A lower bound worked in full for AsH₂⁻ with As–H at 1.9 Å, (4e, 4o)

The model geometry is C2v, with these bond lengths in Å: each As–H 1.55. Angle: H1–As–H2 90°. From there As–H1 and As–H2 are set to 1.9 Å, the pieces moving rigidly. H is the Coulomb Hamiltonian of 4 electrons in the 4 natural orbitals of a ¹A₁ CASSCF/cc-pVDZ solution, with 16 inner orbitals (8 a₁, 1 a₂, 4 b₁, 3 b₂) kept full.

Orbitals (C2v labels; main atomic weights):
1 (a₁): σ(As–H); H 1s 50%, As 4p 50%
2 (b₂): σ(As–H); H 1s 59%, As 4p 40%
3 (b₂): σ*(As–H); As 4p 58%, H 1s 41%
4 (a₁): σ*(As–H); As 4p 48%, H 1s 44%

With E_pq = Σ_σ a†_pσ a_qσ, and leaving out the constant energy of the nuclei and inner orbitals, H = Σ h_pq E_pq + ½ Σ (pq|rs)(E_pq E_rs − δ_qr E_ps). The integrals below, rounded to whole millihartrees (mEh), define this finite model, whose lower bounds say nothing about the continuum. Those not related to them by permutation symmetry are zero.
h₁₁ = −1073, h₂₂ = −1103, h₃₃ = −754, h₄₄ = −777, h₁₄ = 16, h₂₃ = 28
(11|11) = 338, (22|22) = 356, (33|33) = 359, (44|44) = 382, (11|22) = 335, (11|33) = 327, (11|44) = 350, (22|33) = 343, (22|44) = 350, (33|44) = 349
(12|12) = 98, (13|13) = 56, (14|14) = 77, (23|23) = 81, (24|24) = 65, (34|34) = 85
(11|14) = −13, (11|23) = −28, (12|13) = −61, (12|24) = −65, (12|34) = 86, (13|24) = 57, (13|34) = −59, (14|22) = −34, (14|23) = 67, (14|33) = −17, (14|44) = −14, (22|23) = −29, (23|33) = −6, (23|44) = −31, (24|34) = −63

Enclose its lowest singlet energy E by a trial state and a certificate short enough to check.

Energy bounds are rounded outwards (lower ones down, upper ones up), and floors on eigenvalues and the certificate's constant are rounded down. Gaps come from the printed energies.

The determinant Φ with occupations |2200⟩ has E₀ = 2h₁₁ + 2h₂₂ + (11|11) + (22|22) + 4(11|22) − 2(12|12) = −2514. These orthogonal functions have its spin:
E₃₂²Φ/2, with coupling to Φ (23|23) = 81, lies −2h₂₂ + 2h₃₃ − (22|22) + (33|33) − 4(11|22) + 4(11|33) + 2(12|12) − 2(13|13) = 753 above it
E₄₁²Φ/2, with coupling to Φ (14|14) = 77, lies −2h₁₁ + 2h₄₄ − (11|11) + (44|44) − 4(11|22) + 4(22|44) + 2(12|12) − 2(24|24) = 762 above it
E₃₁E₄₂Φ, with squared norm 4 and coupling to Φ 4(13|24) − 2(14|23) = 94
E₄₂²Φ/2, with coupling to Φ (24|24) = 65
E₃₁²Φ/2, with coupling to Φ (13|13) = 56
On Φ and these, H − E₀ has the lower triangle [0; 81, 753; 77, 0, 762; 94, −306, −306, 3246; 65, 85, 98, 56, 780; 56, 98, 85, 56, 0, 725]. The coefficients 1, −0.11, −0.1, −0.05, −0.05, −0.04 give E ≤ −2514 − 28.1083/1.0362 ≤ −2541.12. Full CI, which is numerically exact, gives E ≤ −2562.396, so the correlation energy E₀ − E is 48.396 mEh.

On 4 electrons, H is a sum over pairs of K = (h + h′)/3 + v, where h and h′ act on the pair's two electrons and v is their repulsion. A singlet has on average 3 singlet and 3 triplet pairs. Each costs at least K's lowest eigenvalue for its spin (the D condition). The normalized pair 11 has 2×(−1073)/3 + 338 = −377.3, and 12 has (−1073 − 1103)/3 + 335 ± 98. Here are K's blocks, as rounded lower triangles, each with a floor on its eigenvalues that was proved by exact elimination.
Singlet 11, 14, 22, 23, 33, 44: [−377.3; −10.8, −189.7; 98.0, −91.9, −379.3; −86.3, 143.0, −27.8, −195.0; 56.0, −83.4, 81.0, 4.7, −143.7; 77.0, −12.3, 65.0, −89.1, 85.0, −136.0] ≥ −506.1
Singlet 12, 13, 24, 34: [−292.3; −79.7, −226.0; −93.7, 153.0, −211.7; 124.0, −70.7, −84.7, −76.3] ≥ −374.8
Triplet 12, 13, 24, 34: [−488.3; 42.3, −338.0; −36.3, 19.0, −341.7; −10.0, −47.3, 41.3, −246.3] ≥ −509.7
Triplet 14, 23: [−343.7; 29.0, −357.0] ≥ −380.2
So E ≥ −3×506.1 − 3×509.7 = −3047.4, a gap of 1002% of the correlation energy.

Holes give the Q condition. The full shell has the Fock elements F₁₁ = −1073 + 338 + 2×335 − 98 + 2×327 − 56 + 2×350 − 77 = 1058, F₂₂ = −1103 + 356 + 2×335 − 98 + 2×343 − 81 + 2×350 − 65 = 1065, F₃₃ = −754 + 359 + 2×327 − 56 + 2×343 − 81 + 2×349 − 85 = 1421, F₄₄ = −777 + 382 + 2×350 − 77 + 2×350 − 65 + 2×349 − 85 = 1476, F₁₄ = 11 and F₂₃ = −1, and the energy tr(h + F) = 1313. Its 4 holes have −F for h and the same repulsion, and form 3 singlet and 3 triplet pairs.
Singlet 11, 14, 22, 23, 33, 44: [−367.3; −23.6, −417.7; 98.0, −91.9, −354.0; −86.3, 143.0, −40.5, −404.7; 56.0, −83.4, 81.0, −8.0, −588.3; 77.0, −25.0, 65.0, −89.1, 85.0, −602.0] ≥ −711.7
Singlet 12, 13, 24, 34: [−274.7; −88.7, −443.3; −102.7, 153.0, −432.0; 124.0, −79.7, −93.7, −531.7] ≥ −601.4
Triplet 12, 13, 24, 34: [−470.7; 33.3, −555.3; −27.3, 19.0, −562.0; −10.0, −38.3, 32.3, −701.7] ≥ −719.5
Triplet 14, 23: [−571.7; 29.0, −566.7] ≥ −598.4
So E ≥ 1313 − 3×711.7 − 3×719.5 = −2980.6, a gap of 864%.

Subtracting squares first does better. Let γ_pq = ⟨E_pq⟩ and Γ_pq,rs = Σ_στ ⟨a†_pσ a†_qτ a_sτ a_rσ⟩ = Γ_qp,sr = Γ_rs,pq in a real state, so that ⟨H⟩ = Σ h_pq γ_pq + ½ Σ (pr|qs) Γ_pq,rs. ‖B‖² is ⟨B†B⟩ summed over any spin components, P†_pq = a†_p↑a†_q↓ + a†_q↑a†_p↓ (one term if p = q), and σ_pq = a†_p σ a_q with Pauli's matrices.
s₁ = ‖P†₁₂ − 0.65P†₁₃ − 0.64P†₂₄ + 0.19P†₃₄‖² = 3.7364 − 1.4225γ₁₁ − 1.4096γ₂₂ − 0.4586γ₃₃ − 0.4457γ₄₄ + 1.527γ₁₄ + 1.5432γ₂₃ + Γ₁₂,₁₂ + Γ₁₂,₂₁ + 0.4225Γ₁₃,₁₃ + 0.4225Γ₁₃,₃₁ + 0.4096Γ₂₄,₂₄ + 0.4096Γ₂₄,₄₂ + 0.0361Γ₃₄,₃₄ + 0.0361Γ₃₄,₄₃ − 1.3Γ₁₂,₁₃ − 1.28Γ₁₂,₂₄ − 1.3Γ₁₂,₃₁ + 0.38Γ₁₂,₃₄ − 1.28Γ₁₂,₄₂ + 0.38Γ₁₂,₄₃ + 0.832Γ₁₃,₂₄ − 0.247Γ₁₃,₃₄ + 0.832Γ₁₃,₄₂ − 0.247Γ₁₃,₄₃ − 0.2432Γ₂₄,₃₄ − 0.2432Γ₂₄,₄₃
s₂ = ‖P†₂₂ + 0.91P†₁₁ + 0.21P†₄₄ + 0.19P†₃₃‖² = 1.9083 − 0.8281γ₁₁ − γ₂₂ − 0.0361γ₃₃ − 0.0441γ₄₄ + 0.41405Γ₁₁,₁₁ + 0.5Γ₂₂,₂₂ + 0.01805Γ₃₃,₃₃ + 0.02205Γ₄₄,₄₄ + 0.91Γ₁₁,₂₂ + 0.1729Γ₁₁,₃₃ + 0.1911Γ₁₁,₄₄ + 0.19Γ₂₂,₃₃ + 0.21Γ₂₂,₄₄ + 0.0399Γ₃₃,₄₄
s₃ = ‖P†₁₄ − 0.99P†₂₂ + 0.96P†₂₃ − 0.14P†₃₃‖² = 4.8429 − γ₁₁ − 1.9017γ₂₂ − 0.9412γ₃₃ − γ₄₄ + 2.1696γ₂₃ + Γ₁₄,₁₄ + Γ₁₄,₄₁ + 0.49005Γ₂₂,₂₂ + 0.9216Γ₂₃,₂₃ + 0.9216Γ₂₃,₃₂ + 0.0098Γ₃₃,₃₃ − 1.98Γ₁₄,₂₂ + 1.92Γ₁₄,₂₃ + 1.92Γ₁₄,₃₂ − 0.28Γ₁₄,₃₃ − 1.9008Γ₂₂,₂₃ + 0.1386Γ₂₂,₃₃ − 0.2688Γ₂₃,₃₃
s₄ = ‖P†₁₁ − 0.87P†₂₃ − 0.61P†₁₄ + 0.16P†₄₄‖² = 3.2836 − 1.3721γ₁₁ − 0.7569γ₂₂ − 0.7569γ₃₃ − 0.3977γ₄₄ + 1.4152γ₁₄ + 0.5Γ₁₁,₁₁ + 0.3721Γ₁₄,₁₄ + 0.3721Γ₁₄,₄₁ + 0.7569Γ₂₃,₂₃ + 0.7569Γ₂₃,₃₂ + 0.0128Γ₄₄,₄₄ − 1.22Γ₁₁,₁₄ − 1.74Γ₁₁,₂₃ + 0.16Γ₁₁,₄₄ + 1.0614Γ₁₄,₂₃ + 1.0614Γ₁₄,₃₂ − 0.1952Γ₁₄,₄₄ − 0.2784Γ₂₃,₄₄
s₅ = ‖P†₁₂ + P†₁₃ + 0.6P†₂₄ + 0.16P†₃₄‖² = 4.7712 − 2γ₁₁ − 1.36γ₂₂ − 1.0256γ₃₃ − 0.3856γ₄₄ − 1.52γ₁₄ − 2.192γ₂₃ + Γ₁₂,₁₂ + Γ₁₂,₂₁ + Γ₁₃,₁₃ + Γ₁₃,₃₁ + 0.36Γ₂₄,₂₄ + 0.36Γ₂₄,₄₂ + 0.0256Γ₃₄,₃₄ + 0.0256Γ₃₄,₄₃ + 2Γ₁₂,₁₃ + 1.2Γ₁₂,₂₄ + 2Γ₁₂,₃₁ + 0.32Γ₁₂,₃₄ + 1.2Γ₁₂,₄₂ + 0.32Γ₁₂,₄₃ + 1.2Γ₁₃,₂₄ + 0.32Γ₁₃,₃₄ + 1.2Γ₁₃,₄₂ + 0.32Γ₁₃,₄₃ + 0.192Γ₂₄,₃₄ + 0.192Γ₂₄,₄₃
s₆ = ‖σ₂₄ + 0.94σ₁₃ − 0.19σ₄₂ − 0.18σ₃₁‖² = 0.0972γ₁₁ + 0.1083γ₂₂ + 2.6508γ₃₃ + 3γ₄₄ − 1.832Γ₁₃,₁₃ − 0.916Γ₁₃,₃₁ − 2.0722Γ₂₄,₂₄ − 1.0361Γ₂₄,₄₂ + 1.0152Γ₁₁,₃₃ + 0.7172Γ₁₂,₃₄ + 1.4344Γ₁₂,₄₃ − 3.8968Γ₁₄,₂₃ − 1.9484Γ₁₄,₃₂ + 1.14Γ₂₂,₄₄
s₇ = ‖E₁₄ + 0.69E₂₃ + 0.23E₃₂ + 0.23E₄₁‖² = 0.0529γ₁₁ + 0.0529γ₂₂ + 0.4761γ₃₃ + γ₄₄ + 1.0529Γ₁₄,₄₁ + 0.529Γ₂₃,₃₂ + 0.46Γ₁₁,₄₄ + 0.7774Γ₁₂,₄₃ + 1.4858Γ₁₃,₄₂ + 0.3174Γ₂₂,₃₃
s₈ = ‖σ₂₃ + 0.76σ₁₄ − 0.18σ₃₂ − 0.17σ₄₁‖² = 0.0867γ₁₁ + 0.0972γ₂₂ + 3γ₃₃ + 1.7328γ₄₄ − 1.213Γ₁₄,₁₄ − 0.6065Γ₁₄,₄₁ − 2.0648Γ₂₃,₂₃ − 1.0324Γ₂₃,₃₂ + 0.7752Γ₁₁,₄₄ + 1.2272Γ₁₂,₃₄ + 0.6136Γ₁₂,₄₃ − 3.1624Γ₁₃,₂₄ − 1.5812Γ₁₃,₄₂ + 1.08Γ₂₂,₃₃
s₉ = ‖σ₂₂ + 0.97σ₁₁‖² = 2.8227γ₁₁ + 3γ₂₂ − 2.8227Γ₁₁,₁₁ − 1.94Γ₁₂,₁₂ − 3.88Γ₁₂,₂₁ − 3Γ₂₂,₂₂
s₁₀ = ‖P†₂₄ − 0.75P†₁₃ + 0.14P†₁₂ + 0.03P†₃₄‖² = 3.166 − 0.5821γ₁₁ − 1.0196γ₂₂ − 0.5634γ₃₃ − 1.0009γ₄₄ − 0.235γ₁₄ + 0.15γ₂₃ + 0.0196Γ₁₂,₁₂ + 0.0196Γ₁₂,₂₁ + 0.5625Γ₁₃,₁₃ + 0.5625Γ₁₃,₃₁ + Γ₂₄,₂₄ + Γ₂₄,₄₂ + 0.0009Γ₃₄,₃₄ + 0.0009Γ₃₄,₄₃ − 0.21Γ₁₂,₁₃ + 0.28Γ₁₂,₂₄ − 0.21Γ₁₂,₃₁ + 0.0084Γ₁₂,₃₄ + 0.28Γ₁₂,₄₂ + 0.0084Γ₁₂,₄₃ − 1.5Γ₁₃,₂₄ − 0.045Γ₁₃,₃₄ − 1.5Γ₁₃,₄₂ − 0.045Γ₁₃,₄₃ + 0.06Γ₂₄,₃₄ + 0.06Γ₂₄,₄₃

In ⟨H⟩ − 104.1s₁ − 103s₂ − 55s₃ − 59s₄ − 13.9s₅ − 20s₆ − 23s₇ − 21s₈ − 5.3s₉ − 4.9s₁₀, these coefficients change:
constant: −3.7364×104.1 − 1.9083×103 − 4.8429×55 − 3.2836×59 − 4.7712×13.9 − 3.166×4.9 ≥ −1127.44
γ₁₁: −1073 + 1.4225×104.1 + 0.8281×103 + 55 + 1.3721×59 + 2×13.9 − 0.0972×20 − 0.0529×23 − 0.0867×21 − 2.8227×5.3 + 0.5821×4.9 ≈ −692.96
γ₂₂: −1103 + 1.4096×104.1 + 103 + 1.9017×55 + 0.7569×59 + 1.36×13.9 − 0.1083×20 − 0.0529×23 − 0.0972×21 − 3×5.3 + 1.0196×4.9 ≈ −701.43
γ₃₃: −754 + 0.4586×104.1 + 0.0361×103 + 0.9412×55 + 0.7569×59 + 1.0256×13.9 − 2.6508×20 − 0.4761×23 − 3×21 + 0.5634×4.9 ≈ −716.07
γ₄₄: −777 + 0.4457×104.1 + 0.0441×103 + 55 + 0.3977×59 + 0.3856×13.9 − 3×20 − 23 − 1.7328×21 + 1.0009×4.9 ≈ −756.72
γ₁₄: 32 − 1.527×104.1 − 1.4152×59 + 1.52×13.9 + 0.235×4.9 ≈ −188.18
γ₂₃: 56 − 1.5432×104.1 − 2.1696×55 + 2.192×13.9 − 0.15×4.9 ≈ −194.24
Γ₁₁,₁₁: 169 − 0.41405×103 − 0.5×59 + 2.8227×5.3 ≈ 111.81
Γ₁₂,₁₂: 335 − 104.1 − 13.9 + 1.94×5.3 − 0.0196×4.9 ≈ 227.19
Γ₁₂,₂₁: 98 − 104.1 − 13.9 + 3.88×5.3 − 0.0196×4.9 ≈ 0.47
Γ₁₃,₁₃: 327 − 0.4225×104.1 − 13.9 + 1.832×20 − 0.5625×4.9 ≈ 303
Γ₁₃,₃₁: 56 − 0.4225×104.1 − 13.9 + 0.916×20 − 0.5625×4.9 ≈ 13.68
Γ₁₄,₁₄: 350 − 55 − 0.3721×59 + 1.213×21 ≈ 298.52
Γ₁₄,₄₁: 77 − 55 − 0.3721×59 − 1.0529×23 + 0.6065×21 ≈ −11.43
Γ₂₂,₂₂: 178 − 0.5×103 − 0.49005×55 + 3×5.3 ≈ 115.45
Γ₂₃,₂₃: 343 − 0.9216×55 − 0.7569×59 + 2.0648×21 ≈ 291.02
Γ₂₃,₃₂: 81 − 0.9216×55 − 0.7569×59 − 0.529×23 + 1.0324×21 ≈ −4.83
Γ₂₄,₂₄: 350 − 0.4096×104.1 − 0.36×13.9 + 2.0722×20 − 4.9 ≈ 338.9
Γ₂₄,₄₂: 65 − 0.4096×104.1 − 0.36×13.9 + 1.0361×20 − 4.9 ≈ 33.18
Γ₃₃,₃₃: 179.5 − 0.01805×103 − 0.0098×55 ≈ 177.1
Γ₃₄,₃₄: 349 − 0.0361×104.1 − 0.0256×13.9 − 0.0009×4.9 ≈ 344.88
Γ₃₄,₄₃: 85 − 0.0361×104.1 − 0.0256×13.9 − 0.0009×4.9 ≈ 80.88
Γ₄₄,₄₄: 191 − 0.02205×103 − 0.0128×59 ≈ 187.97
Γ₁₁,₁₄: −26 + 1.22×59 = 45.98
Γ₁₁,₂₂: 98 − 0.91×103 = 4.27
Γ₁₁,₂₃: −122 + 1.74×59 = −19.34
Γ₁₁,₃₃: 56 − 0.1729×103 − 1.0152×20 ≈ 17.89
Γ₁₁,₄₄: 77 − 0.1911×103 − 0.16×59 − 0.46×23 − 0.7752×21 ≈ 21.02
Γ₁₂,₁₃: −56 + 1.3×104.1 − 2×13.9 + 0.21×4.9 ≈ 52.56
Γ₁₂,₂₄: −130 + 1.28×104.1 − 1.2×13.9 − 0.28×4.9 ≈ −14.8
Γ₁₂,₃₁: −122 + 1.3×104.1 − 2×13.9 + 0.21×4.9 ≈ −13.44
Γ₁₂,₃₄: 114 − 0.38×104.1 − 0.32×13.9 − 0.7172×20 − 1.2272×21 − 0.0084×4.9 ≈ 29.84
Γ₁₂,₄₂: −68 + 1.28×104.1 − 1.2×13.9 − 0.28×4.9 ≈ 47.2
Γ₁₂,₄₃: 134 − 0.38×104.1 − 0.32×13.9 − 1.4344×20 − 0.7774×23 − 0.6136×21 − 0.0084×4.9 ≈ 30.5
Γ₁₃,₂₄: 172 − 0.832×104.1 − 1.2×13.9 + 3.1624×21 + 1.5×4.9 ≈ 142.47
Γ₁₃,₃₄: −118 + 0.247×104.1 − 0.32×13.9 + 0.045×4.9 ≈ −96.51
Γ₁₃,₄₂: 134 − 0.832×104.1 − 1.2×13.9 − 1.4858×23 + 1.5812×21 + 1.5×4.9 ≈ 37.09
Γ₁₃,₄₃: −34 + 0.247×104.1 − 0.32×13.9 + 0.045×4.9 ≈ −12.51
Γ₁₄,₂₂: −130 + 1.98×55 = −21.1
Γ₁₄,₂₃: 172 − 1.92×55 − 1.0614×59 + 3.8968×20 ≈ 81.71
Γ₁₄,₃₂: 114 − 1.92×55 − 1.0614×59 + 1.9484×20 ≈ −15.25
Γ₁₄,₃₃: −118 + 0.28×55 = −102.6
Γ₁₄,₄₄: −28 + 0.1952×59 ≈ −16.48
Γ₂₂,₂₃: −58 + 1.9008×55 ≈ 46.54
Γ₂₂,₃₃: 81 − 0.19×103 − 0.1386×55 − 0.3174×23 − 1.08×21 ≈ 23.83
Γ₂₂,₄₄: 65 − 0.21×103 − 1.14×20 = 20.57
Γ₂₃,₃₃: −12 + 0.2688×55 ≈ 2.78
Γ₂₃,₄₄: −126 + 0.2784×59 ≈ −109.57
Γ₂₄,₃₄: −62 + 0.2432×104.1 − 0.192×13.9 − 0.06×4.9 ≈ −39.65
Γ₂₄,₄₃: −126 + 0.2432×104.1 − 0.192×13.9 − 0.06×4.9 ≈ −103.65
Γ₃₃,₄₄: 85 − 0.0399×103 ≈ 80.89
Sharing each, unrounded, among its equal moments gives new integrals, and a new K.
Singlet 11, 14, 22, 23, 33, 44: [−238.35; −11.84, −196.14; 4.27, −14.92, −236.73; −13.68, 33.23, −12.87, −186.32; 17.89, −72.55, 23.83, −43.81, −123.18; 21.02, −56.01, 20.57, −77.48, 80.89, −128.53] ≥ −242.47
Singlet 12, 13, 24, 34: [−237.14; −12.81, −152.99; −15.17, 89.78, −113.97; 30.17, −85.88, −104.02, −65.17] ≥ −242.38
Triplet 12, 13, 24, 34: [−238.08; 0.63, −180.36; 0.36, 52.69, −180.33; −0.33, −10.64, −0.37, −226.93] ≥ −238.10
Triplet 14, 23: [−173.27; 48.48, −176.65] ≥ −223.48
So E ≥ −1127.44 − 3×242.47 − 3×238.10 = −2569.15, a gap of 14%, and with the short trial state −2569.15 ≤ E ≤ −2541.12.

What each square buys, with the weights optimized afresh each time:
square | E ≥ with those up to it | E ≥ with all but it
s₁ | −2789 | −2838
s₂ | −2672.2 | −2742.1
s₃ | −2634.3 | −2636.2
s₄ | −2601.5 | −2617.2
s₅ | −2592.8 | −2588.9
s₆ | −2586.1 | −2580.5
s₇ | −2581.4 | −2581.3
s₈ | −2571.3 | −2580.1
s₉ | −2569.1 | −2570.6
s₁₀ | −2568.4 | −2569.1

A semidefinite program over all squares of aa, a†a† and a†a (DQG) certifies −2563.238 (a gap of 1.7%, in 0.02 s). Adding T1 and T2′, the sums of two squares of cubic operators whose three-electron terms cancel, gives −2562.399 (a gap of 0.0062%, in 0.04 s).